Free energy of the three-species Widom–Rowlinson gas on the NbO net

The infinite NbO net has sites A, B and C in each cell (x,y,z). The bonds are A–B, A–B(−1,−1,0), A–C, A–C(−1,0,−1), B–C(0,1,0), B–C(0,0,−1) and their translates, where a bare letter means cell 0. Each site is empty (0, with n = 0) or holds a particle a, b or c (n = 1). cᵢⱼ is 1 for two particles of different species and otherwise 0. The Boltzmann weight has a factor (1 − cᵢⱼ) for each bond and 2^nᵢ for each site. Z sums these weights on a box of N sites with free boundaries. Bound p = lim (ln Z)/N, which is −βf per site.

Bounds are rounded outwards (lower ones down, upper ones up). Gaps and percentages come from the printed numbers.

Give the states 0, a, b, c independent probabilities (1/3, 0, 2/3, 0) on every site, which breaks no exclusion. By Gibbs–Bogoliubov, p is at least any state's entropy plus its mean log weight, here 0.63651 + (2/3) ln 2, so p ≥ 1.0986.

Order the sites by z, then y, then x, then letter, and write the weight as a product of one factor W per site, which depends on that site and on a few earlier ones, its shield. Summing over the last site turns its W into a number R(shield), and so on backwards, so each site multiplies Z by between min R and max R. Moving a positive factor from some sites in one W to their translates in another leaves p unchanged, and can make R more even. Each site is numbered 0, and its shield 1, 2, … is the first k of its list.
A: B(−1,−1,0), C(−1,0,−1), B(0,−1,0), C(0,0,−1), C(0,1,−1), C(−1,0,0), C(0,−1,0)
B: A, C(0,0,−1), C(0,1,−1), C(1,1,−1), B(−1,0,0), C(−1,1,−1), C(1,2,−1)
C: A, B(0,−1,0), C(−1,0,0), C(0,−1,0), C(−1,−1,0), B, B(1,−1,0)
Shield states are listed up to permuting the species. States that break an exclusion within the shield cannot occur, and are left out.

With nothing moved, only the sites that interact with site 0 matter.
A: W = (1 − c₀₁)(1 − c₀₂) · 2^n₀, so R(00) = 1 + 3×2 = 7, R(0a) = R(a0) = R(aa) = 1 + 2 = 3, R(ab) = 1.
B: W = (1 − c₀₁)(1 − c₀₂) · 2^n₀, so R(00) = 1 + 3×2 = 7, R(0a) = R(a0) = R(aa) = 1 + 2 = 3, R(ab) = 1.
C: W = (1 − c₀₁)(1 − c₀₂) · 2^n₀, so R(00) = 1 + 3×2 = 7, R(0a) = R(a0) = R(aa) = 1 + 2 = 3, R(ab) = 1.
Hence 1 × 1 × 1 ≤ e^(3p) ≤ 7 × 7 × 7, and 0.000 ≤ p ≤ 1.946.

At k = 2, move factors from 1 of A to 0 of B; 2 of A to 0 of C; 1 of B to 0 of A; 2 of B to 0 of C; 1 of C to 0 of A and 2 of C to 0 of B.
A: W = (1 − c₀₁)(1 − c₀₂) · 2^n₀ · (5/3)^(−2n₀ + n₁ + n₂), so R(00) = 1 + 3×18/25 = 79/25, R(0a) = R(a0) = 5/3 + 6/5 = 43/15, R(aa) = 25/9 + 2 = 43/9, R(ab) = 25/9.
B: W = (1 − c₀₁)(1 − c₀₂) · 2^n₀ · (3/5)^(2n₀ − n₁ − n₂), so R(00) = 1 + 3×18/25 = 79/25, R(0a) = R(a0) = 5/3 + 6/5 = 43/15, R(aa) = 25/9 + 2 = 43/9, R(ab) = 25/9.
C: W = (1 − c₀₁)(1 − c₀₂) · 2^n₀ · (3/5)^(2n₀ − n₁ − n₂), so R(00) = 1 + 3×18/25 = 79/25, R(0a) = R(a0) = 5/3 + 6/5 = 43/15, R(aa) = 25/9 + 2 = 43/9, R(ab) = 25/9.
Hence 25/9 × 25/9 × 25/9 ≤ e^(3p) ≤ 43/9 × 43/9 × 43/9, and 1.021 ≤ p ≤ 1.564.

Next, arbitrary moved factors are optimized for each side separately, the lower one by a local search. The upper bound is then the Markov entropy decomposition, which replaces the entropy per site by that of a site given its shield. Gaps are relative to Δ ≈ 1.15, the midpoint of the best bounds.
k | shield states | p ≥ | p ≤ | gap/Δ | time
2 | 15 | 1.098 | 1.387 | 25% | 0.1 s
3 | 45 | 1.110 | 1.264 | 13% | 0.2 s
4 | 153 | 1.113 | 1.203 | 7.8% | 0.3 s
5 | 561 | 1.113 | 1.195 | 7.1% | 0.5 s
6 | 1,633 | 1.113 | 1.188 | 6.5% | 2 s
7 | 6,337 | 1.113 | 1.178 | 5.7% | 7 s

Adding B(0,−1,0) for A, C(0,1,−1) for B and C(−1,0,0) for C at k = 3 divides the gap by 1.9, while adding C(0,1,−1) for A, B(−1,0,0) for B and C(−1,−1,0) for C at k = 5 removes 8.9% of it. The table's lower bounds first beat the product state's at k = 3. The Bethe approximation, 1.1261, is not excluded by the bounds. At k = 5, the upper bound is 1.946 with nothing moved, 1.387 with one-site factors, 1.206 with pairs and 1.195 with triples, as with all factors.

The local distribution that attains the k = 7 upper bound has, uncertified, ⟨nᵢ⟩ = 0.558, against 0.667 in the product state. With the weight 2^(nᵢ) changed to w^(nᵢ), the bounds on p are these.
w | product state ≥ | k = 5 ≥ | k = 5 ≤
5/4 | 0.778 | 0.900 | 0.954
3/2 | 0.916 | 0.973 | 1.042
5/3 | 0.980 | 1.016 | 1.096
2 | 1.098 | 1.113 | 1.195
5/2 | 1.252 | 1.258 | 1.327
3 | 1.386 | 1.388 | 1.444
5 | 1.791 | 1.791 | 1.816